Quenched free energy of a disordered frustrated Ising chain

Ising spins ± sit on an infinite chain. A step adds a spin, with weight x if it equals the last one, times y if it differs from the one before that. Steps are independently of type A with (x, y) = (4, 1) or B with (x, y) = (6, 2), with probabilities 2/3 and 1/3. Bound γ = lim ⟨ln Z⟩/N = −βf per step.

Bounds are rounded outwards (lower ones down, upper ones up), as are the least and greatest ratios below. Gaps come from the printed numbers.

The state is the last two spins, equal or not. From the old state (row) to the new (column), the transfer matrices are A = [4 1; 4 1] and B = [6 2; 12 1].

By Jensen, averaging Z itself bounds γ from above: (2/3)A + (1/3)B = [14 4; 20 3]/3 has the characteristic polynomial 9λ² − 51λ − 38 and top eigenvalue 19/3, so γ ≤ 1.8459. Multiplying each type's matrix by some c > 0 only adds ⟨ln c⟩ to γ, but can improve this annealed bound (Morita). Annealing shifts the types' frequencies to 0.526 and 0.474, and c = (7, 4) counters that. It gives [80 22; 104 18]/3, with eigenvalue 106/3, and subtracting (2/3) ln 7 + (1/3) ln 4 leaves γ ≤ 1.8055. Such weights on runs of 2, 3 and 4 steps give 1.8053669, 1.8053669 and 1.8053669. From below, ln Z is convex in the entries' logarithms, so each entry may be replaced by its geometric mean: [4.578857 1.259921; 5.768998 1] has eigenvalue 6.0252, and γ ≥ 1.7959.

End the product of matrices with the column e = (1, 1), which doesn't change γ. A step M after the k steps W multiplies Z by a weighted mean of the ratios of WMe's components to We's, whatever came earlier. So the mean logarithms of the least and greatest ratio bound γ.
k = 0: Ae = (5, 5): 5; Be = (8, 13): 8 to 13. So (2/3) ln 5 + (1/3) ln 8 ≤ γ ≤ (2/3) ln 5 + (1/3) ln 13, or 1.766 ≤ γ ≤ 1.928.
k = 1: AAe = (25, 25): 5; ABe = (45, 45): 9; BAe = (40, 65): 5; BBe = (74, 109): 109/13 to 37/4. So (2/3) ln 5 + (2/9) ln 9 + (1/9) ln(109/13) ≤ γ ≤ (2/3) ln 5 + (2/9) ln 9 + (1/9) ln(37/4), or 1.797 ≤ γ ≤ 1.809.
k = 2: AAAe = (125, 125): 5; AABe = (225, 225): 9; ABAe = (225, 225): 5; ABBe = (405, 405): 9; BAAe = (200, 325): 5; BABe = (360, 585): 9; BBAe = (370, 545): 5; BBBe = (662, 997): 331/37 to 997/109. So 1.80514 ≤ γ ≤ 1.80597.
k = 3: AAAAe = (625, 625): 5; AAABe = (1125, 1125): 9; AABAe = (1125, 1125): 5; AABBe = (2025, 2025): 9; ABAAe = (1125, 1125): 5; ABABe = (2025, 2025): 9; ABBAe = (2025, 2025): 5; ABBBe = (3645, 3645): 9; BAAAe = (1000, 1625): 5; BAABe = (1800, 2925): 9; BABAe = (1800, 2925): 5; BABBe = (3240, 5265): 9; BBAAe = (1850, 2725): 5; BBABe = (3330, 4905): 9; BBBAe = (3310, 4985): 5; BBBBe = (5966, 8941): 8.967 to 9.013. The unrounded ratios give 1.805322 ≤ γ ≤ 1.805384.

Gaps are relative to the plain annealed bound's excess over the last row's midpoint, 0.0405.
k | sequences | γ ≥ | γ ≤ | gap | time
3 | 16 | 1.805322 | 1.805384 | 0.15% | <0.01 s
4 | 32 | 1.8053655 | 1.8053701 | 0.011% | <0.01 s
5 | 64 | 1.80536655 | 1.80536690 | 0.00086% | <0.01 s

The periodic chain ABA = [180 45; 180 45] grows at 1.8053668 per step, within the bounds. Long pure stretches, with eigenvalues 5 and 9, give 1.8053668, within the bounds.